Spectral gap of a quantum graph with nine vertices and twelve wires

The wires are AC, AF, BD, BH, CE, DE, EG of length 1; CI, DF of length 2; AB, DG, FG of length 3. The Hamiltonian is −d²/dx², with ψ continuous and outgoing slopes that add up to zero at each vertex, so λ₁ = 0. Bound the gap λ₂. Which wire's length matters most?

Bounds are rounded outwards (lower ones down, upper ones up). Percentages and ratios come from the printed bounds.

Cutting BH or CI disconnects the graph, so rearrangement compares it only with an interval of the same length 20 (Nicaise): λ₂ ≥ π²/400 ≥ 0.0246.

From above, take ψ linear on each wire, with A = 1, B = −4, C = 5, D = −2, E = 1, F = 0, G = −1, H = −5, I = 12.

wire | ℓ | ∫ψ′² | ∫ψ | ∫ψ²
AB | 3 | 25/3 | −9/2 | 13
AC | 1 | 16 | 3 | 31/3
AF | 1 | 1 | 1/2 | 1/3
BD | 1 | 4 | −3 | 28/3
BH | 1 | 1 | −9/2 | 61/3
CE | 1 | 16 | 3 | 31/3
CI | 2 | 49/2 | 17 | 458/3
DE | 1 | 9 | −1/2 | 1
DF | 2 | 2 | −2 | 8/3
DG | 3 | 1/3 | −9/2 | 7
EG | 1 | 4 | 0 | 1/3
FG | 3 | 1/3 | −3/2 | 1
all | 20 | 173/2 | 3 | 685/3

With its mean removed, λ₂ ≤ (173/2)/(685/3 − 3²/20) = 5190/13673 ≤ 0.3796.

On all such functions, ∫ψ′² − 0.36∫ψ² has the diagonal (1.733, 1.733, 2.02, 1.993, 2.64, 1.113, 0.8267, 0.88, 0.26) and the off-diagonals −1.06 for ℓ = 1, −0.62 for ℓ = 2 and −0.5133 for ℓ = 3. Of its pivots 1.73, 1.58, 1.31, 1.25, 0.570, −4.68, 1.74, 0.239, 0.022, one is negative, so these functions' gap exceeds 0.36. The rest of a general ψ vanishes at the vertices, adds its energy without a cross term, and costs at least π²/9. By Cauchy–Schwarz, 1/λ₂ ≤ 1/0.36 + 9/π², so λ₂ ≥ 0.2710. Dividing the wires into equal elements, the same two arguments give:

length | nodes | lower | upper | width/upper | time
1 | 17 | 0.332 | 0.345 | 3.8% | 1 ms
1/2 | 37 | 0.3342 | 0.3372 | 0.89% | 2 ms
1/4 | 77 | 0.33463 | 0.33535 | 0.21% | 4 ms
1/8 | 157 | 0.33473 | 0.33491 | 0.054% | 20 ms

On a wire of length ℓ, a solution of energy k² is fixed by its end values, which allows an exact count. The number of levels below k² is Σ⌊kℓ/π⌋ plus the number of negative Gaussian pivots of the vertex matrix with diagonal Σ cot kℓ and off-diagonals −1/sin kℓ.

Here every kℓ is below π, so only the pivots count.

k | pivots, A to I | count
0.57858 | 2.90, 2.54, 2.18, 1.92, 0.510, −22.3, 2.57, 0.314, 2.8×10⁻⁵ | 1
0.57859 | 2.90, 2.54, 2.18, 1.92, 0.510, −22.3, 2.57, 0.314, −1.0×10⁻⁵ | 2

The count alone gives 0.334754 ≤ λ₂ ≤ 0.334767, and its lower bound is 14 times the first one.

Shortening a wire cannot lower λ₂. Here each in turn loses a length of 1/2.

wire | trial ψ at its vertices | new λ₂ ≥ | new λ₂ ≤ | change of midpoint
CI | 5, 12 | 0.38241 | 0.38242 | +14%
AB | 1, −4 | 0.34046 | 0.34047 | +1.7%
AC | 1, 5 | 0.36101 | 0.36102 | +7.8%
CE | 5, 1 | 0.36938 | 0.36939 | +10%
DE | −2, 1 | 0.34735 | 0.34736 | +3.8%
BD | −4, −2 | 0.33893 | 0.33894 | +1.2%
DF | −2, 0 | 0.33758 | 0.33759 | +0.84%
EG | 1, −1 | 0.34069 | 0.34070 | +1.8%
AF | 1, 0 | 0.34158 | 0.34159 | +2.0%
BH | −4, −5 | 0.33943 | 0.33944 | +1.4%
DG | −2, −1 | 0.33878 | 0.33880 | +1.2%
FG | 0, −1 | 0.33600 | 0.33601 | +0.37%

Among these, the largest rise is 14%, for CI.